Temple and Schur bounds for Ni₄ as a three-armed star

All 4 sites are Ni²⁺ (s = 1). H = Σ J Sᵢ·Sⱼ over 3 bonds (model values, cm⁻¹):
J = 8 on 1–2
J = 6 on 1–3, 1–4
Bound E(S), the lowest energy of total spin S, and find the ground state's spin.

Bounds are rounded outwards (lower ones down, upper ones up), and the squared elements w and the terms of Schur's sum are rounded up. Errors and differences come from the printed numbers.

With S(…) summing spins, H is H₀ = 6 S₁·S(2,3,4) plus V = 2 S₁·S₂. If S(2,4) and S(2,3,4) have spins a and b, H₀ has Kambe's levels ε = −3 b(b+1) + 3 S(S+1) − 6. Also 2 S₁·S₂ ≥ −2×1×(1 + 1) = −4.

By Weyl, a sector's nth level is at least its nth ε − 4; ρ is this bound for n = 2. Its first Kambe state has ⟨H⟩ = η ≥ E, where each bond of V adds J × projection factors × the dot product of the groups it joins. V's squared elements w to other states follow from 6j symbols, and only nonzero ones are listed. Temple gives E ≥ η − Σw/(ρ − η) if η < ρ. The Schur complement gives E ≥ L if L < ρ and Σ w/(ε − 4 − L) ≤ η − L.

S = 2, 6 multiplets: (a, b) = (2, 3) at ε = −24, (1, 2) at −6, (2, 2) at −6, (0, 1) at 6, …
  η = −24 + 2×(1/3)×(−4) = −80/3, between −26.6667 and −26.6666, and ρ = −10.
  To (1, 2) at −6: w = 2²×7/15 < 1.867
  To (2, 2) at −6: w = 2²×7/45 < 0.6223
  Temple: E ≥ −26.6667 − 2.4893/16.6666 ≥ −26.817.
  Schur: L = −26.815 works, as 1.867/16.815 + 0.6223/16.815 ≤ 0.1111 + 0.0371 = 0.1482 ≤ 0.1483.

S = 1, 6 multiplets: (a, b) = (1, 2) at ε = −18, (2, 2) at −18, (0, 1) at −6, (1, 1) at −6, …
  η = −18 + 2×(1/4)×(−3) = −19.5. The lowest ε is degenerate, so Weyl's E ≥ −22 stands.

Diagonalization certifies −26.78936 ≤ E(2) ≤ −26.78935. Errors from that upper end, relative to η − E ≈ −26.6666 + 26.78935 = 0.12275, with Schur and Ritz keeping the lowest Kambe states exactly:
  Weyl: ≥ −28 (986%)
  Temple: ≥ −26.817 (23%)
  1 state: ≥ −26.815 (21%), ≤ −26.6666 (100%)
  3 states: ≥ −26.78947 (0.098%), ≤ −26.7883 (0.86%)
Second-order perturbation theory, −26.6666 − 1.867/18 − 0.6223/18 ≈ −26.805, is too low by 13% of η − E.

For other spins Weyl gives E(0) ≥ −16 from (0, 1), E(3) ≥ −10 from (2, 3), E(4) ≥ 14 from (2, 3). So S = 2 is lowest, by between −22 + 26.78935 = 4.78935 and −19.5 + 26.78936 = 7.28936 cm⁻¹.